Exactly solvable pieces for the spin-2 Heisenberg model on a five-coordinated trigonal net, J = (3/4, 1, 1/2)

Spins 2 sit on an infinite five-coordinated trigonal net. Its 3D cell has six sites (A1 to A6), and A6(1,0,−1) is A6 shifted by (1,0,−1) cells. Each cell's 15 bonds form three symmetry classes:
class 1, J₁ = 3/4: A1–A6(1,0,−1), A2–A5(1,1,0), A3–A4 (making dimers)
class 2, J₂ = 1: A1–A2(0,0,−1), A1–A4, A2–A3(0,1,0), A3–A6, A4–A5(0,1,0), A5–A6(0,0,−1) (making hexagons)
class 3, J₃ = 1/2: A1–A2, A1–A4(1,0,0), A2–A3, A3–A6(1,0,0), A4–A5, A5–A6 (making hexagons)
H = Σ J Sᵢ·Sⱼ counts each bond once, with ħ = 1. Bound the ground-state energy per site, e.

Decimal bounds are rounded outwards (lower ones down, upper ones up). Gaps and percentages come from the printed numbers.

Let cₖ be the mean of ⟨S·S⟩ over class k. The classes have 1/2, 1 and 1 bonds per site, so e = (3/8)c₁ + c₂ + (1/2)c₃. An operator inequality on a small piece, averaged over its symmetry copies, constrains c₁, c₂ and c₃ in any state. Minimizing e under such constraints gives a lower bound. A piece's sites are numbered as listed, and a sum of spins shares its letter with its quantum number.

Single bonds allow −6 ≤ c₁, c₂, c₃ ≤ 4, so e ≥ −45/4, with the optimum c = (−6, −6, −6).

Stars.
(a) On the three-arm star {A1, A4, A2(0,0,−1), A6(1,0,−1)}, K = S₂+S₃+S₄ and T = S₁+K give S₁·K = (1/2)T(T+1) − (1/2)K(K+1) − 3, with minimum −14 at (K, T) = (6, 4) (next −12 at (5, 3), then −10 at (4, 2)). Its bonds 1–4 (class 1) and 1–2, 1–3 (class 2) give c₁ + 2c₂ ≥ −14, which the last optimum's −18 violates.
(b) On the four-arm star {A1, A2, A4, A2(0,0,−1), A4(1,0,0)}, K = S₂+S₃+S₄+S₅ and T = S₁+K give S₁·K = (1/2)T(T+1) − (1/2)K(K+1) − 3, with minimum −18 at (K, T) = (8, 6) (next −16 at (7, 5), then −14 at (6, 4)). Its bonds 1–3, 1–4 (class 2) and 1–2, 1–5 (class 3) give 2c₂ + 2c₃ ≥ −18, which the last optimum's −24 violates.
(c) The four-arm star {A1, A2, A4, A2(0,0,−1), A6(1,0,−1)} has the levels of (b). Its bonds 1–5 (class 1), 1–3, 1–4 (class 2) and 1–2 (class 3) give c₁ + 2c₂ + c₃ ≥ −18, which the last optimum's −24 violates.
By (a), (b) and (c), e = (1/8)(c₁ + 2c₂) + (1/8)(2c₂ + 2c₃) + (1/4)(c₁ + 2c₂ + c₃) ≥ −7/4 − 9/4 − 9/2 = −17/2, now at c = (−4, −5, −4).

Complete multipartite pieces.
(d) On the square {A1, A3, A2, A4} (opposite corners first), K = S₁+S₂, L = S₃+S₄ and T = K+L give K·L = (1/2)T(T+1) − (1/2)L(L+1) − (1/2)K(K+1), with minimum −20 at (K, L, T) = (4, 4, 0) (next −19 at (4, 4, 1)). Its bonds 2–4 (class 1), 1–4 (class 2) and 1–3, 2–3 (class 3) give c₁ + c₂ + 2c₃ ≥ −20, which the last optimum's −17 satisfies.
They gain nothing, as c = (−4, −5, −4) still satisfies the one inequality kept for these pieces.

Trial states give upper bounds.
Put A2, A4 and A6 down and A1, A3 and A5 up in every cell. Then 3 of 3, 6 of 6 and 6 of 6 bonds are antiparallel, so c = (−4, −4, −4) and e ≤ −15/2 = −7.5.
On each antiparallel bond, with i up and j down, now apply exp(−2iθ SˣᵢSʸⱼ), and write s = sin θ, u = cos θ. These gates commute, and a partner of spin S shortens a site's mean spin by u^(2S). Summing 2S over a site's partners gives m = 20. With g = uᵐ⁻¹, a gated bond's ⟨S·S⟩ is multiplied by gᵢgⱼ + s(gᵢ + gⱼ):
  c₁ = −4u³⁸ − 8su¹⁹
  c₂ = −4u³⁸ − 8su¹⁹
  c₃ = −4u³⁸ − 8su¹⁹
At s = 0.05, c ≈ (−4.2048, −4.2048, −4.2048) and e ≤ −7.8840.

Each row keeps the pieces above it, except in the last column. Gaps run from the exact fractions above to the −7.8840 of the gated state, relative to its magnitude.
pieces added | inequalities kept for these pieces (the strongest for each left side) | e ≥ | gap | e ≥ from these and single bonds
single bonds | 6 | −11.2500 | 43% | −11.2500
stars | 13 | −8.5000 | 7.8% | −8.5000
complete multipartite pieces | 1 | −8.5000 | 7.8% | −10.2500
The last column also rests on:
  for complete multipartite pieces, e = (1/8)c₁ + (3/4)c₂ + (1/4)(c₁ + c₂ + 2c₃) ≥ −3/4 − 9/2 − 5 = −41/4
Of the inequalities kept in all rows together, ten aren't printed above, as no bound in the table needs them.

So −8.5000 ≤ e ≤ −7.8840. The gated state leaves slack 1.3856 in (a), 1.1808 in (b) and 1.1808 in (c). Multiplied by 1/8, 1/8 and 1/4, that is 28%, 24% and 48% of the gap of 0.6160. With e ≤ −7.8840, the inequalities above force c₁ ≤ −1.024; c₂ ≤ −2.845; −5.990 ≤ c₃ ≤ −2.268.

Varying J₃ alone also uses:
  2c₂ ≥ −10, from equal weights on the two-arm star {A1, A4, A2(0,0,−1)}
  c₁ + 2c₃ ≥ −14, from equal weights on the three-arm star {A1, A2, A4(1,0,0), A6(1,0,−1)}
  c₂ + 2c₃ ≥ −14, from equal weights on the three-arm star {A1, A2, A4, A4(1,0,0)}
  c₁ + 2c₂ + 2c₃ ≥ −22, from equal weights on the five-arm star {A1, A2, A4, A2(0,0,−1), A4(1,0,0), A6(1,0,−1)}
The bound is then a broken line:
J₃ | optimal c | e ≥
0 to 1 | (−4, −5, −4) | −13/2 − 4J₃
1 to 2 | (−4, −4, −5) | −11/2 − 5J₃